Gap of a deformed AKLT model on a decorated honeycomb lattice

Put a spin 3/2 on each vertex of degree 3 of the honeycomb lattice (the hubs), and 5 spins 1 along each edge. Ω is the valence-bond state with one spin-½ singlet on each bond, and with its amplitudes multiplied by √2 for each spin 1 in the state Sᶻ = 0. H sums, over neighbouring pairs, the projector on their states that never occur in Ω, which is its unique ground state. Bound the gap Δ on all large tori.

All bounds and ranges are rounded outwards (lower limits down, upper ones up). The percentage width comes from the printed bounds.

A star is a hub with ℓ sites on each leg. Its zero-energy states are labelled by a free spin ½ at the end of each leg. Their Gram matrix is the hub's symmetrizer, with each site multiplying its leg's σᶻ by 0 and σˣ, σʸ by −1/2. Normalized to mean 1, it has the eigenvalues
ℓ = 1: 5/6 (×4), 1 (×2), 4/3 (×2)
ℓ = 2: 23/24 (×4), 1 (×2), 13/12 (×2)

Neighbouring stars share 2ℓ − 5 sites. Let δ be the cosine of the least nonzero angle between their zero-energy spaces, which such Gram matrices determine. The projectors P on the stars' excited states obey {P,P′} ≥ −δ(P + P′), and other pairs commute. So ΣP has a gap of at least 1 − 3δ:
ℓ | shared sites b | (1/2)ᵇ, for comparison | δ ≤ | 1 − 3δ ≥ | seconds, including any work on the star's gap below
3 | 1 | 0.500 | 0.501 | −0.503 | 0.06
4 | 3 | 0.125 | 0.126 | 0.622 | 0.2
5 | 5 | 0.0313 | 0.0313 | 0.906 | 0.1

The star with ℓ = 1 can be diagonalized. Its lowest sectors:
Sᶻ | states | zero modes | next level ≥
1/2 | 22 | 3 | 0.1569
3/2 | 17 | 1 | 0.2551
5/2 | 10 | 0 | 0.4852
7/2 | 4 | 0 | 1.4999
Longer legs are glued on one at a time, each sharing one site with the star. Parts with gaps e and e′, whose zero-energy spaces meet at cosine d, have a joint gap of at least [e + e′ − √((e − e′)² + 4ee′d²)]/2. A star's terms add up to at least eP, and no bond lies in more than two stars, so H ≥ (e/2)ΣP.
For ℓ = 4, a leg has e′ ≥ 0.3582. The steps have d ≤ 0.517, 0.502, 0.501 and leave e ≥ 0.0989, 0.0681, 0.0483. So Δ ≥ 0.0483 × 0.622/2 ≥ 0.0150.
For ℓ = 5, a leg has e′ ≥ 0.2979. The steps have d ≤ 0.514, 0.501, 0.501 and leave e ≥ 0.0957, 0.0649, 0.0456. So Δ ≥ 0.0456 × 0.906/2 ≥ 0.0206.

Upper bound. Act on Ω with Σ(−1)ⁱuᵢOᵢ over the spins 1 of one edge, which by symmetry gives a state orthogonal to it. On that edge and its two hubs, Ω is an unknown mixture within 9 zero-energy states, so the trial energy lies between the extreme eigenvalues of a problem of that size:
O | u | trial energy
Sᶻ | 1, 1, 1, 1, 1 | 0.784 to 0.849
Sᶻ | 1, −1, 1, −1, 1 | 0.471 to 0.864
S⁺ | 1, 1, 1, 1, 1 | 0.267 to 0.324
S⁺ | 4, 4, 5, 4, 4 | 0.268 to 0.321

So the model is gapped, with 0.0206 ≤ Δ ≤ 0.321, a width of 94% of the upper bound.